Moment hierarchy for a compass-type model on the face-centred cubic lattice

Spins 1/2 with Pauli matrices σ = (X, Y, Z) sit on the infinite face-centred cubic lattice. Its 3D cell has one site (A), and A(1,0,0) is A shifted by (1,0,0) cells. Each cell's six bonds are equivalent, with K = 1: x-bonds A–A(1,0,0), A–A(0,1,1); y-bonds A–A(0,1,0), A–A(1,0,1); z-bonds A–A(0,0,1), A–A(1,−1,0).
H = Σ K σᵞᵢσᵞⱼ counts each bond once. Here γ is the bond's own axis. Bound the ground-state energy per site, e.

Bounds are rounded outwards (lower ones down, upper ones up). Gaps and percentages come from the printed numbers.

Let k be the mean of ⟨σᵞσᵞ⟩ over the bonds. Then e = 6k. A symmetry that permutes the bonds' axes permutes X, Y and Z with them, by a rotation that includes time reversal if the permutation is odd. Squares give a first bound. Products are symmetrized, so that anticommuting strings cancel, and a string outside H is bounded by ±1.
Call A site 0 and A(1,0,0), A(−1,0,0), A(0,1,1), A(0,−1,−1), A(0,1,0), A(0,−1,0), A(1,0,1), A(−1,0,−1), A(0,0,1), A(0,0,−1), A(1,−1,0), A(−1,1,0) sites 1 to 12, with T₁ = X₀X₁+X₀X₂+X₀X₃+X₀X₄+Y₀Y₅+Y₀Y₆+Y₀Y₇+Y₀Y₈+Z₀Z₉+Z₀Z₁₀+Z₀Z₁₁+Z₀Z₁₂. For V = 6.9 + T₁,
  0 ≤ V² = 47.61 + 13.8 T₁ + T₁².
On average T₁ = 12k and T₁² ≤ 48, so 165.6 k ≥ −95.61.
Multiplying by 0.03623 gives e ≥ −3.46396 + R, with the remainder R = 0.00032 k (rounded away from zero). Since k ≥ −1, R ≥ −0.00032. So e ≥ −3.4643.

Any state bounds e from above. These repeat a unit along the given cell vectors, perhaps with commuting or disjoint gates on top, so that interval arithmetic can evaluate them on the infinite lattice.
optimized unit | repeated by | e ≤
two unentangled spins | (1,0,0) (1,−1,1) (0,1,1) | −2 + 10⁻⁶
two spins with 12 commuting gates exp(−iθSᶻSᶻ), one a bond, in local axes | (1,0,0) (1,−1,1) (0,1,1) | −2.2394
one 16-site cluster | (3,−1,1) (1,1,3) (0,2,0) | −2.1288
one 16-site cluster joined by four 4-site gates | (3,0,1) (1,−2,1) (0,2,2) | −2.1904

The matrix ⟨P†Q⟩ over any list of operators is positive semidefinite in every state. A ground state averaged over symmetries keeps its energy, so entries can be equated under translations and 48 point operations, and many vanish or coincide by spin symmetries and time reversal. Optimizing over the remaining entries, or moments, is a semidefinite program, whose dual certificate is verified in interval arithmetic. The list is centred on A, with 1 included, and reach is the sum of an operator's sites' distances from the centre, in bonds. For example, with A, A(1,0,0), A(0,1,0), A(0,0,1) as sites 0 to 3, the matrix's real part includes
P \ Q | X₀ | X₁ | iY₀Z₃ | iZ₀Y₂
X₀ | 1 | k | −k | k
X₁ | k | 1 | 0 | 0
iY₀Z₃ | −k | 0 | 1 | 0
iZ₀Y₂ | k | 0 | 0 | 1

rung | operators added (how many) | moments | e ≥ | relative gap to −2.2394 | seconds
1 | X, Y, Z to reach 1 (39); H's own bond strings to reach 1 (12) | 6 | −3.4642 | 55% | <0.1
2 | X, Y, Z to reach 3 (441); H's own bond strings to reach 3 (120) | 110 | −3.4642 | 55% | 0.2
3 | other Pauli strings on bonds to reach 2 (288) | 194 | −2.5423 | 14% | 0.4
4 | products of spins two steps apart to reach 2 (756) | 833 | −2.4412 | 9.0% | 3
5 | other Pauli strings on bonds to reach 3 (960) | 1558 | −2.4145 | 7.8% | 10

Starting from rung 4's −2.4412, each group of operators is either dropped or extended by one shell, and the extensions' gains were used to choose rung 5:
operators | e ≥ if dropped | next reach (how many) | moments | e ≥ if extended
X, Y, Z | −2.5703 | not run | – | –
H's own bond strings | −2.4412 | 4 (216) | 1027 | −2.4412
other Pauli strings on bonds | −2.5138 | 3 (960) | 1558 | −2.4145
products of spins two steps apart | −2.5423 | not run | – | –
Dropping X, Y, Z costs most, 0.1291 or 64% of that rung's gap. Of the extensions that were run, that of other Pauli strings on bonds gains most, 0.0267 or 13% of that rung's gap.

Rung 5 raises the −3.4643 worked out above to −2.4145, with a separate certificate that isn't printed. So −2.4145 ≤ e ≤ −2.2394, which is 0.2394 to 0.4145 below the unentangled state's −2. Diagonalizing 15 sites with periods (2,1,1) (2,−2,1) (1,−2,−2) gives an uncertified −1.5252, which the upper bound rules out for the infinite lattice.